The lowest level of charges 7 and 1 in a plane at R = 0.049, by local energies

In atomic units and in the 2D continuum, one electron has h = −∇²/2 − 7/r₁ − 1/r₂, with the two centres fixed 0.049 apart. Bound its lowest energy E.

Final and intermediate bounds are rounded outwards (lower ones down, upper ones up), with their coefficients and those of P rounded in the safe direction. Gaps come from the printed bounds.

1. The united atom. Giving the centres 7/8 and 1/8 of the kinetic energy makes h an average of two atoms of charge 8, whose lowest level here has n = 1/2: E ≥ −8²/(1/2) = −128.

2. Separation. Put ξ = (r₁ + r₂)/0.049, η = (r₂ − r₁)/0.049, x = (1 − η)/2 and ψ = (ξ + c)^σ·e^(βη − pξ)P(x), with σ = 0.392/(2p) − 1/2. Then hψ/ψ + 2p²/0.049² = (GP/P − f)/(2r₁r₂), where y = 1/(ξ + c),
f = σ[2pc + σ − 2(p(c² − 1) + c(σ − 1/2))y + (σ − 1)(c² − 1)y²] and GP = x(1 − x)(4(p² − β²)P + 4βP′ − P″) + (1 − 2x)((β − 0.294)P − (1/2)P′).
By Barta's inequality, P > 0 and GP ≥ P·max f prove that h is at least −2p²/R², with R the distance between the centres. P comes from the power series, and a polynomial is nonnegative on [0, 1] if its coefficients' running sums are.
At p = 0.3764, σ = 0.392/0.7528 − 1/2 ≈ 0.020723, and c = 1.4 gives f ≤ 0.02227 + 0.01284y − 0.01948y² ≤ 0.02439 for 0 < y ≤ 1/2.4.
With β = 0.2, P = 1 − 0.2368x + 0.0655x² has GP − 0.02439P = 0.00001 + 0.000002592x + 0.000950798488x² + 0.030461780032x³ − 0.02663936352x⁴, with running sums 0.00001, 0.000012592, 0.000963390488, 0.03142517052, 0.004785807.
So E ≥ −2·0.3764²/0.049² ≥ −118.015.
At p = 0.3759, σ = 0.392/0.7518 − 1/2 ≈ 0.021415, and c = 1.4 gives f ≤ 0.02300 + 0.01325y − 0.02011y² ≤ 0.02519 for 0 < y ≤ 1/2.4.
With β = 0.25, P = 1 − 0.1384x + 0.0453x² + 0.0048x³ has GP − 0.02519P = 0.00001 + 0.000079136x + 0.000059124584x² + 0.028557123188x³ − 0.02674333122x⁴ − 0.001512975552x⁵, with running sums 0.00001, 0.000089136, 0.000148260584, 0.028705383772, 0.001962052552, 0.000449077.
So E ≥ −2·0.3759²/0.049² ≥ −117.702.
At p = 0.3755, σ = 0.392/0.751 − 1/2 ≈ 0.021971, and c = 1.4 gives f ≤ 0.02359 + 0.01357y − 0.02062y² ≤ 0.02583 for 0 < y ≤ 1/2.4.
With β = 0.25, P = 1 − 0.1397x + 0.0441x² + 0.0041x³ + 0.0016x⁴ has GP − 0.02583P = 0.00002 + 0.000056251x + 0.0003099573x² − 0.0000921192x³ + 0.007389032x⁴ − 0.0070442025x⁵ − 0.0005024016x⁶, with running sums 0.00002, 0.000076251, 0.0003862083, 0.0002940891, 0.0076831211, 0.0006389186, 0.000136517.
So E ≥ −2·0.3755²/0.049² ≥ −117.452.

3. The reverse inequality. If GP ≤ fP everywhere, ψ is a trial state with energy at most −2p²/0.049². With c = 1.4, p = 0.374 gives f ≥ 0.025779 + 0.014788y − 0.022546y² ≥ 0.02577.
With β = 0.2, P = 1 − 0.2395x + 0.0617x² − 0.0014x³ + 0.0013x⁴ + 0.0001x⁵ has GP − 0.02577P = −0.00002 − 0.000011085x + 0.000018983x² − 0.0007821172x³ + 0.0004423966x⁴ + 0.0000510838x⁵ − 0.0008606048x⁶ − 0.0000399504x⁷, with running sums −0.00002, −0.000031085, −0.000012102, −0.0007942192, −0.0003518226, −0.0003007388, −0.0011613436, −0.001201294.
So E ≤ −2·0.374²/0.049² ≤ −116.514.

Result: −117.452 ≤ E ≤ −116.514. Relative to the trial state's total binding, 116.514, the gaps are 9.9% (united atom), 1.3% (P of degree 2), 1.0% (P of degree 3) and 0.81% (P of degree 4). Numerical separation gives −117.337 (uncertified), 0.115 above the lower bound and 0.823 below the upper. At p = 0.3755, the best functions of ξ and η would have max f ≈ 0.025713 and min GP/P ≈ 0.026067 (uncertified), where the proof has 0.02583 for both.
With the centres' own energy 7/0.049, the total lies between 25.405 and 26.344, at least 123.405 above the separated limit −98.

Second case. One electron has h = −∇²/2 − 7/r₁ − 1/r₂, with the two centres fixed 0.097 apart.

1. The united atom. As in the last case.

2. Separation. Put ξ = (r₁ + r₂)/0.097, η = (r₂ − r₁)/0.097, x = (1 − η)/2 and ψ = (ξ + c)^σ·e^(βη − pξ)P(x), with σ = 0.776/(2p) − 1/2. Then hψ/ψ + 2p²/0.097² = (GP/P − f)/(2r₁r₂), where y = 1/(ξ + c),
f = σ[2pc + σ − 2(p(c² − 1) + c(σ − 1/2))y + (σ − 1)(c² − 1)y²] and GP = x(1 − x)(4(p² − β²)P + 4βP′ − P″) + (1 − 2x)((β − 0.582)P − (1/2)P′).
At p = 0.728, σ = 0.776/1.456 − 1/2 ≈ 0.032967, and c = 1.2 gives f ≤ 0.0587 + 0.0159y − 0.0140y² ≤ 0.0631 for 0 < y ≤ 1/2.2.
With β = 0.5, P = 1 − 0.3x + 0.14x² has GP − 0.0631P = 0.0049 + 0.007466x + 0.1945692x² − 0.04426816x³ − 0.15679104x⁴, with running sums 0.0049, 0.012366, 0.2069352, 0.16266704, 0.005876.
So E ≥ −2·0.728²/0.097² ≥ −112.655.
At p = 0.722, σ = 0.776/1.444 − 1/2 ≈ 0.037396, and c = 1.2 gives f ≤ 0.0662 + 0.0178y − 0.0158y² ≤ 0.0711 for 0 < y ≤ 1/2.2.
With β = 0.5, P = 1 − 0.307x + 0.125x² + 0.016x³ has GP − 0.0711P = 0.0004 + 0.0001377x + 0.006241748x² + 0.226829152x³ − 0.211655824x⁴ − 0.017362176x⁵, with running sums 0.0004, 0.0005377, 0.006779448, 0.2336086, 0.021952776, 0.0045906.
So E ≥ −2·0.722²/0.097² ≥ −110.806.
At p = 0.719, σ = 0.776/1.438 − 1/2 ≈ 0.039638, and c = 1.23 gives f ≤ 0.07169 + 0.01566y − 0.01952y² ≤ 0.07484 for 0 < y ≤ 1/2.23.
With β = 0.4, P = 1 − 0.5137x + 0.196x² − 0.0221x³ + 0.0113x⁴ has GP − 0.07484P = 0.00001 + 0.000162708x + 0.0002150972x² − 0.0000189492x³ + 0.0368405316x⁴ − 0.0205168104x⁵ − 0.0161346372x⁶, with running sums 0.00001, 0.000172708, 0.0003878052, 0.000368856, 0.0372093876, 0.0166925772, 0.00055794.
So E ≥ −2·0.719²/0.097² ≥ −109.887.

3. The reverse inequality. If GP ≤ fP everywhere, ψ is a trial state with energy at most −2p²/0.097². With c = 1.23, p = 0.7162 gives f ≥ 0.075296 + 0.016391y − 0.020519y² ≥ 0.07529.
With β = 0.4, P = 1 − 0.51458x + 0.19009x² − 0.02433x³ + 0.00902x⁴ + 0.00022x⁵ has GP − 0.07529P = −0.0000119518x − 0.0000026192008x² − 0.0000375775208x³ − 0.0000065477392x⁴ − 0.000158802304x⁵ − 0.014103493888x⁶ − 0.0003105893472x⁷, with running sums 0, −0.0000119518, −0.0000145710008, −0.0000521485216, −0.0000586962608, −0.0002174985648, −0.0143209924528, −0.0146315818.
So E ≤ −2·0.7162²/0.097² ≤ −109.032.

Result: −109.887 ≤ E ≤ −109.032. Relative to the trial state's total binding, 109.032, the gaps are 17.4% (united atom), 3.3% (P of degree 2), 1.6% (P of degree 3) and 0.78% (P of degree 4). Numerical separation gives −109.740 (uncertified). At p = 0.719, the best functions of ξ and η would have max f ≈ 0.074766 and min GP/P ≈ 0.075696 (uncertified), where the proof has 0.07484 for both.
With the centres' own energy 7/0.097, the total lies between −37.723 and −36.867, at least 60.277 above the separated limit −98.